The magnetization curve of the spin-(1, ½) XXZ comb with single-ion anisotropy and biquadratic exchange

Each cell n ∈ ℤ has spins aₙ and bₙ of lengths 1 and ½ (ħ = 1), and

H = H₀ − h Sᶻ_total, with H₀ = Σₙ [aˣₙaˣₙ₊₁ + aʸₙaʸₙ₊₁ + 0.5 aᶻₙaᶻₙ₊₁ + 2 (aˣₙbˣₙ + aʸₙbʸₙ) + aᶻₙbᶻₙ + (aᶻₙ)² + (aₙ·aₙ₊₁)²].

Bound M, the ground state's Sᶻ per cell, for h ≥ 0.

Bounds on energies, M and h are rounded outwards (lower ones down, upper ones up). Widths come from the printed bounds.

Let e(h) be the ground-state energy per cell. At h = 3.2, the translates of

K = aˣ₁aˣ₂ + aʸ₁aʸ₂ + 0.5 aᶻ₁aᶻ₂ + 2 (aˣ₁bˣ₁ + aʸ₁bʸ₁) + aᶻ₁bᶻ₁ + (aᶻ₂)² + (a₁·a₂)² − (5/3) aᶻ₁ − (23/15) aᶻ₂ − 3.2 bᶻ₁

add up to H. The lowest sectors of K begin at −0.463 for total Sᶻ = −½ (5 states), −1.277 for ½ (5), −2.766 for 3/2 (3) and −1.8 for 5/2 (1). So e(3.2) ≥ −2.766.

Below, L ≤ e comes in the same way from clusters of up to seven spins, with the best added operator that cancels between translates. These are separate certificates, which are not printed, and L(3.2) = −2.349 improves on the bound from K. A matrix-product state with ⟨H₀⟩ ≤ ε and magnetization m (both rounded safely) gives e ≤ U = ε − hm, rounded up. Reversing all spins shows that M ≥ 0 for h > 0. A ground state at h is a trial state at h′, so (h′ − h)M ≤ U(h) − L(h′), and the best h′ on each side gives the last column. A cluster certificate proves M = 1.5 for h > 5.001.

h | ε | m | U | L | proved M
0 | −0.2571 | 0 | −0.2571 | −0.289 | within ±0.14
0.4 | −0.223 | 0.1681 | −0.2902 | −0.313 | 0.003 to 0.31
0.8 | −0.0933 | 0.3797 | −0.397 | −0.412 | 0.21 to 0.52
1.2 | 0.0115 | 0.5 | −0.5885 | −0.605 | 0.44 to 0.64
1.6 | 0.2719 | 0.6777 | −0.8124 | −0.843 | 0.51 to 0.87
2 | 0.5712 | 0.8455 | −1.1198 | −1.159 | 0.69 to 1.03
2.4 | 0.8017 | 0.951 | −1.4807 | −1.541 | 0.80 to 1.09
2.8 | 0.9882 | 1.023 | −1.8762 | −1.94 | 0.89 to 1.15
3.2 | 1.163 | 1.0813 | −2.2971 | −2.349 | 0.94 to 1.21
3.6 | 1.3495 | 1.1362 | −2.7408 | −2.789 | 1.00 to 1.26
4 | 1.5679 | 1.1936 | −3.2065 | −3.259 | 1.07 to 1.31
4.4 | 1.8508 | 1.2608 | −3.6967 | −3.755 | 1.13 to 1.38
4.8 | 2.2983 | 1.3577 | −4.2186 | −4.252 | 1.19 to 1.46
5.2 | 3 | 1.5 | −4.8 | −4.8 | 1.5

The trial magnetization rises at every step of this grid until it saturates.

At h = 2.4, the rows 2 and 3.2 give (−1.159 + 1.4807)/0.4 ≤ M ≤ (−1.4807 + 2.349)/0.8. That interval depends on the cluster (a run of sites in the order a₁, b₁, a₂, …) as follows.

best of up to three clusters of each length, by the sum of both L | L(2) | L(3.2) | M(2.4) | width, as a part of saturation | time
a₁b₁a₂ | −1.631 | −2.766 | 0 to 1.5 | 100% | 0.06 s
a₁…b₂ | −1.50001 | −2.70001 | 0 to 1.5 | 100% | 0.07 s
a₁…a₃ | −1.196 | −2.427 | 0.71 to 1.19 | 32% | 0.2 s
a₁…b₃ | −1.19 | −2.401 | 0.72 to 1.16 | 29% | 0.3 s
first table (up to 7 spins) | −1.159 | −2.349 | 0.80 to 1.09 | 19% | 3 s

The rounded table can't prove an exactly flat plateau, but it limits how wide one can be. A state of magnetization M has ⟨H₀⟩ ≥ L + hM for every row of the first table. To be a ground state it must lie at or below every trial energy, which is possible only between the fields listed here for chosen values of M.

M | ⟨H₀⟩ ≥ | lowest h | highest h
0 | −0.289 | 0 | (−0.223 + 0.289)/0.1681 ≤ 0.40
1/2 | −0.005 | (−0.005 + 0.0933)/(0.5 − 0.3797) ≥ 0.73 | (0.2719 + 0.005)/(0.6777 − 0.5) ≤ 1.56
1 | 0.86 | (0.86 − 0.5712)/(1 − 0.8455) ≥ 1.86 | (1.3495 − 0.86)/(1.1362 − 1) ≤ 3.60